Bazley's bounds for two particles on a 3-sphere, with inverse-quartic repulsion

Two spin-½ fermions on the surface of a 3-sphere in ℝ⁴ have H = −½(∇₁² + ∇₂²) + V, with V = 30/r⁴ along the chord r, for unit radius. E is the second level of symmetry ³Dᵉ, whose states are functions of r times x₁y₁ − x₂y₂.

Bounds are rounded outwards (lower ones down, upper ones up). Gaps come from the printed numbers.

Write the state as f(r) times the free state with orbital momenta 0 and 2. On f, H = 4 + K + V, and means ⟨…⟩ have the weight r⁴(4 − r²)^(3/2) on [0, 2]. Here Krᵏ = ¼k(k + 8) rᵏ − k(k + 3) rᵏ⁻², so Kr² = −10 + 5r². ⟨Krᵏ⟩ = 0 gives ⟨r⁻⁴⟩ = 1, ⟨r⁻²⟩ = 2/3, ⟨r²⟩ = 2, ⟨r⁴⟩ = 14/3, ⟨r⁶⟩ = 12 and ⟨r⁸⟩ = 33.

K has eigenfunctions f₀ = 1 and f₁ = 1 − (1/2)r², at 0 and 5, and ⟨f₁²⟩ = ⟨1 − r² + (1/4)r⁴⟩ = 1 − 2 + 7/6 = 1/6. If P projects on the first n, Schwarz's inequality gives Bazley's V ≥ P(PV⁻¹P)⁻¹P. K plus this smaller operator is an n × n matrix with all other levels untouched, so its levels are lower bounds. V⁻¹ = r⁴/30 needs
⟨f₀|r⁴|f₀⟩ = ⟨r⁴⟩ = 14/3
⟨f₀|r⁴|f₁⟩ = ⟨r⁴ − (1/2)r⁶⟩ = 14/3 − 6 = −4/3
⟨f₁|r⁴|f₁⟩ = ⟨r⁴ − r⁶ + (1/4)r⁸⟩ = 14/3 − 12 + 33/4 = 11/12.
Normalized, V⁻¹ ≈ [[0.1556, −0.1089], [−0.1089, 0.1833]], which is inverted before rounding.
For n = 2, inverting and adding K gives [[11.000, 6.532], [6.532, 14.333]], with second eigenvalue 12.6665 + √(1.6665² + 6.532²) ≈ 19.408. Merging all its eigenvalues, 5.925 and 19.408, with the untouched 12, 21, … leaves E − 4 ≥ 12.000.

From above, ⟨1/r⁴ − (1/2)/r²⟩ = 1 − 1/3 = 2/3 and ⟨1/r⁴ − 1/r² + 1/4⟩ = 1 − 2/3 + 1/4 = 7/12 give the Ritz matrix [[30.000, 48.990], [48.990, 110.000]], with second eigenvalue 70 + √(40² + 48.990²) ≈ 133.246. Here are the bounds on E − 4, with gaps relative to V's shift of this level, about 10.5.
n | lower | upper | gap
2 | 12.000 | 133.246 | 1155%
3 | 14.900 | 19.640 | 45%
4 | 15.438 | 15.491 | 0.50%
8 | 15.47055 | 15.47105 | 0.0048%
16 | 15.47081007 | 15.47081023 | 1.5×10⁻⁶%
32 | 15.47081018534 | 15.47081018536 | 1.9×10⁻¹⁰%
Altogether 19.47081018534 ≤ E ≤ 19.47081018536.